A waveguide of width 4 with three bulges

x | 0 | 4 | 7 | 8 | 12 | 18 | 20 | 22 | 28 | 34 | 37 | 39
ceiling | 4 | 5 | 5 | 8 | 7 | 8 | 4 | 2 | 1 | 3 | 5 | 3
floor | 0 | −2 | −1 | 0 | 0 | 1 | 0 | −1 | −2 | −3 | −2 | −1

Two hard walls run straight between these heights, and level beyond them. Bound the eigenvalues λₙ of −∇² below the continuum.

Bounds are rounded outwards (lower ones down, upper ones up), and all levels with the potential V are rounded down. Gaps and percentages come from the printed numbers, and those over 300% keep two significant digits.

The continuum's edge is π²/16 = 0.6168503. A cross-section of width w costs at least V = π²/w², so the lowest level of −f″ + Vf is a lower bound. Trial states f(x) times the local transverse ground state instead see W = V + (π²(a² + ab + b²)/3 + (a − b)²/4)/w², where a and b are the floor's and ceiling's slopes. So every level of −f″ + Wf is an upper bound (Born–Huang).

x | w | a, b | Ww²
0 to 4 | 4 to 7 | −1/2, 1/4 | 17π²/16 + 9/64 = 10.63
4 to 7 | 7 to 6 | 1/3, 0 | 28π²/27 + 1/36 = 10.26
7 to 8 | 6 to 8 | 1, 3 | 16π²/3 + 1 = 53.64
8 to 12 | 8 to 7 | 0, −1/4 | 49π²/48 + 1/64 = 10.09
12 to 18 | 7 | 1/6, 1/6 | 37π²/36 = 10.14
18 to 20 | 7 to 4 | −1/2, −2 | 11π²/4 + 9/16 = 27.70
20 to 22 | 4 to 3 | −1/2, −1 | 19π²/12 + 1/16 = 15.69
22 to 28 | 3 | −1/6, −1/6 | 37π²/36 = 10.14
28 to 34 | 3 to 6 | −1/6, 1/3 | 37π²/36 + 1/16 = 10.21
34 to 37 | 6 to 7 | 1/3, 2/3 | 34π²/27 + 1/36 = 12.46
37 to 39 | 7 to 4 | 1/2, −1 | 5π²/4 + 9/16 = 12.90

At the energy edge − κ², the solution that decays on the left starts with f′/f = κ. By Sturm, a level lies lower exactly if f has a node or ends with f′/f < −κ. In unit steps, integrate with each step's least V at κ = 0.64, and with its largest W at κ = 0.58. The integration carries unrounded values.

to x | w there | least V | f′/f | largest W | f′/f
1 | 19/4 | 0.437 | 0.535 | 0.664 | 0.608
2 | 11/2 | 0.326 | 0.429 | 0.471 | 0.501
3 | 25/4 | 0.253 | 0.333 | 0.351 | 0.383
4 | 7 | 0.201 | 0.245 | 0.272 | 0.270
5 | 20/3 | 0.201 | 0.192 | 0.231 | 0.173
6 | 19/3 | 0.222 | 0.174 | 0.256 | 0.126
7 | 6 | 0.246 | 0.181 | 0.285 | 0.116
8 | 8 | 0.154 | 0.107 | 1.490 | 0.919
9 | 31/4 | 0.154 | 0.048 | 0.168 | 0.410
10 | 15/2 | 0.164 | 0.004 | 0.179 | 0.215
11 | 29/4 | 0.175 | −0.028 | 0.192 | 0.101
12 | 7 | 0.188 | −0.049 | 0.206 | 0.022
13 | 7 | 0.201 | −0.057 | 0.207 | −0.052
14 | 7 | 0.201 | −0.067 | 0.207 | −0.134
15 | 7 | 0.201 | −0.078 | 0.207 | −0.243
16 | 7 | 0.201 | −0.091 | 0.207 | −0.424
17 | 7 | 0.201 | −0.107 | 0.207 | −0.883
18 | 7 | 0.201 | −0.126 | 0.207 | −10.1
19 | 11/2 | 0.201 | −0.151 | 0.916 | node
20 | 4 | 0.326 | −0.043 | 1.731 | –
21 | 7/2 | 0.617 | 0.331 | 1.281 | –
22 | 3 | 0.806 | 0.652 | 1.743 | –
23 | 3 | 1.097 | 0.892 | 1.127 | –
24 | 3 | 1.097 | 0.935 | 1.127 | –
25 | 3 | 1.097 | 0.942 | 1.127 | –
26 | 3 | 1.097 | 0.943 | 1.127 | –
27 | 3 | 1.097 | 0.943 | 1.127 | –
28 | 3 | 1.097 | 0.943 | 1.127 | –
29 | 7/2 | 0.806 | 0.807 | 1.134 | –
30 | 4 | 0.617 | 0.682 | 0.833 | –
31 | 9/2 | 0.487 | 0.578 | 0.638 | –
32 | 5 | 0.395 | 0.489 | 0.504 | –
33 | 11/2 | 0.326 | 0.410 | 0.408 | –
34 | 6 | 0.274 | 0.339 | 0.337 | –
35 | 19/3 | 0.246 | 0.283 | 0.346 | –
36 | 20/3 | 0.222 | 0.232 | 0.311 | –
37 | 7 | 0.201 | 0.184 | 0.280 | –
38 | 11/2 | 0.201 | 0.150 | 0.426 | –
39 | 4 | 0.326 | 0.231 | 0.806 | –

The first ends above −0.64 with no node, so no level is below 0.2072. The second has a node, so λ₁ ≤ 0.2805. These and finer steps give these levels, where with V only the first is a bound:

step | levels with V | with W
1 | 0.2114, 0.2896, 0.3255, 0.3866, 0.5210, 0.5535 | 0.2690, 0.4112, 0.4426, 0.4757
1/4 | 0.2186, 0.3004, 0.3439, 0.4014, 0.5425, 0.5826 | 0.2624, 0.3844, 0.4117, 0.4577
1/32 | 0.2208, 0.3040, 0.3501, 0.4062, 0.5495, 0.5916 | 0.2606, 0.3771, 0.4038, 0.4533

Cutting off a lead 1.5 widths down with a Robin wall of coefficient κ leaves a tail that costs at least its threshold minus κ². So λₙ is at least the smaller of that and the cut region's n-th level, which finite elements bound by Lehmann–Goerisch. The same functions, with tails that decay at the rate κ, give upper bounds. Binding is the edge minus the upper bound.

n | κ | lower | upper | binding/edge | gap/binding
1 | 0.6097 | 0.244977 | 0.244981 | 60.3% | 0.0011%
2 | 0.5278 | 0.338205 | 0.338216 | 45.2% | 0.0039%
3 | 0.4822 | 0.384250 | 0.384252 | 37.7% | 0.00086%
4 | 0.4297 | 0.432113 | 0.432115 | 29.9% | 0.0011%
5 | 0.1162 | 0.603319 | 0.603333 | 2.19% | 0.10%
6 | 0.1124 | 0.604208 | 0.604212 | 2.05% | 0.032%

Neumann cuts at x = 0 and 39 leave level 7 at or above 0.7427, so exactly six levels lie below the edge. Of the binding energies of the first six, in steps of 1/32, V gives 107%, 112%, 115%, 114%, 500% and 200%, and W gives 96%, 86%, 92%, 89%, nothing and nothing.